Temple's inequality by Wick ordering in two dimensions

(a) A particle in two dimensions has H = −∇² + V with V = x⁴/4 + x²y²/2 + y⁴/5 − xy/2 (ħ²/2m = 1). E₀ is its lowest energy. Enclose E₀ from the mean and variance of H in a Gaussian.
(b) As in (a), with V = x⁴/4 + x²y²/2 + y⁴/5 + x² − xy/2.
(c) As in (a), with V = x⁴/4 + x²y²/2 + y⁴/5 + 4x² − xy/2.

Bounds are rounded outwards (lower ones down, upper ones up), and energy variances are rounded up. Gaps and percentages come from the rounded numbers as printed.

(a) The ground state is unchanged by every reversal of coordinates that keeps V; let E₁ be the next such level. With V₀ = x² + y²,
  V − V₀ = (1/4)(x² + y²/3 − 2)² + (31/180)(y² − 60/31)² + (1/3)(xy − 3/4)² − 909/496
V₀'s first such excited state is the one that grows as x² times its Gaussian, at 1 + 1 + 2 + 2 = 6, so E₁ ≥ 6 − 909/496 > 41/10 = ρ. If E₁ ≥ ρ, then (H − E₀)(H − ρ) ≥ 0, so a state of mean energy η < ρ and variance σ² gives Temple's bounds η − σ²/(ρ − η) ≤ E₀ ≤ η.

If a Gaussian φ² gives x the variance α, the Wick powers :x²: = x² − α, :x³: = x³ − 3αx and :x⁴: = x⁴ − 6αx² + 3α² are orthogonal, with ⟨(:xⁿ:)²⟩ = n!αⁿ. Mixed powers are their products. In them, the constant term of Hφ/φ is η and the rest gives σ².

Take φ = e^(−x²/2 − y²/2), with variances (1/2, 1/2). Then
  Hφ/φ = x⁴/4 + x²y²/2 + y⁴/5 − x² − xy/2 − y² + 2
    = (1/4):x⁴: + (1/2):x²y²: + (1/5):y⁴: − (1/2):xy: − (3/20):y²: + 117/80
  σ² = (1/4)²(3/2) + (1/2)²(1/4) + (1/5)²(3/2) + (1/2)²(1/4) + (3/20)²(1/2) ≤ 0.29
with 32% of that from :x⁴:. So η = 117/80 and E₀ ≥ 117/80 − 0.29/(41/10 − 117/80) = 22831/16880 > 1.352.

So 1.352 ≤ E₀ ≤ 1.463, a gap of 7.4% of the zero-point energy (1.49). Numerically (uncertified) E₀ ≈ 1.4220. On the same scale the lower bound misses it by 4.7%, and the upper by 2.8%.

(b) With V₀ = x² + y²,
  V − V₀ = x⁴/4 + (1/5)(y² − 5/2)² + (1/2)(xy − 1/2)² − 11/8
V₀'s first such excited state is the one that grows as x² times its Gaussian, at 1 + 1 + 2 + 2 = 6, so E₁ ≥ 6 − 11/8 = 37/8 = ρ.

Take φ = e^(−x²/2 − y²/2), with variances (1/2, 1/2). Then
  Hφ/φ = x⁴/4 + x²y²/2 + y⁴/5 − xy/2 − y² + 2
    = (1/4):x⁴: + (1/2):x²y²: + (1/5):y⁴: + :x²: − (1/2):xy: − (3/20):y²: + 157/80
  σ² = (1/4)²(3/2) + (1/2)²(1/4) + (1/5)²(3/2) + (1/2) + (1/2)²(1/4) + (3/20)²(1/2) ≤ 0.79
with 63% of that from :x²:. So η = 157/80 and E₀ ≥ 157/80 − 0.79/(37/8 − 157/80) = 5677/3408 > 1.665.

Take φ = e^(−2x²/3 − y²/2), with variances (3/8, 1/2). Then
  Hφ/φ = x⁴/4 + x²y²/2 + y⁴/5 − 7x²/9 − xy/2 − y² + 7/3
    = (1/4):x⁴: + (1/2):x²y²: + (1/5):y⁴: + (5/144):x²: − (1/2):xy: − (17/80):y²: + 7261/3840
  σ² = (1/4)²(243/512) + (1/2)²(9/64) + (1/5)²(3/2) + (5/144)²(9/32) + (1/2)²(3/16) + (17/80)²(1/2) ≤ 0.195
with 31% of that from :y⁴:. So η = 7261/3840 and E₀ ≥ 7261/3840 − 0.195/(37/8 − 7261/3840) > 1.819.

So 1.819 ≤ E₀ ≤ 1.891, a gap of 3.9% of the zero-point energy (1.87). Numerically (uncertified) E₀ ≈ 1.8614. On the same scale the lower bounds 1.665 and 1.819 miss it by 11% and 2.3%, and the upper bounds 1.963 and 1.891 by 5.4% and 1.6%.

(c) With V₀ = 4x² + y²,
  V − V₀ = x⁴/4 + (1/5)(y² − 5/2)² + (1/2)(xy − 1/2)² − 11/8
V₀'s first such excited state is the one that grows as y² times its Gaussian, at 2 + 1 + 2 + 2 = 7, so E₁ ≥ 7 − 11/8 = 45/8 = ρ.

Take φ = e^(−x² − y²/2), with variances (1/4, 1/2). Then
  Hφ/φ = x⁴/4 + x²y²/2 + y⁴/5 − xy/2 − y² + 3
    = (1/4):x⁴: + (1/2):x²y²: + (1/5):y⁴: + (5/8):x²: − (1/2):xy: − (11/40):y²: + 883/320
  σ² = (1/4)²(3/32) + (1/2)²(1/16) + (1/5)²(3/2) + (5/8)²(1/8) + (1/2)²(1/8) + (11/40)²(1/2) ≤ 0.2
with 30% of that from :y⁴:. So η = 883/320 and E₀ ≥ 883/320 − 0.2/(45/8 − 883/320) > 2.689.

Take φ = e^(−11x²/10 − y²/2), with variances (5/22, 1/2). Then
  Hφ/φ = x⁴/4 + x²y²/2 + y⁴/5 − 21x²/25 − xy/2 − y² + 16/5
    = (1/4):x⁴: + (1/2):x²y²: + (1/5):y⁴: − (137/550):x²: − (1/2):xy: − (63/220):y²: + 5333/1936
  σ² = (1/4)²(1875/29282) + (1/2)²(25/484) + (1/5)²(3/2) + (137/550)²(25/242) + (1/2)²(5/44) + (63/220)²(1/2) ≤ 0.153
with 39% of that from :y⁴:. So η = 5333/1936 and E₀ ≥ 5333/1936 − 0.153/(45/8 − 5333/1936) > 2.701.

So 2.701 ≤ E₀ ≤ 2.755, a gap of 2.0% of the zero-point energy (2.73). Numerically (uncertified) E₀ ≈ 2.7290. On the same scale the lower bounds 2.689 and 2.701 miss it by 1.5% and 1.0%, and the upper bounds 2.760 and 2.755 by 1.1% and 0.95%.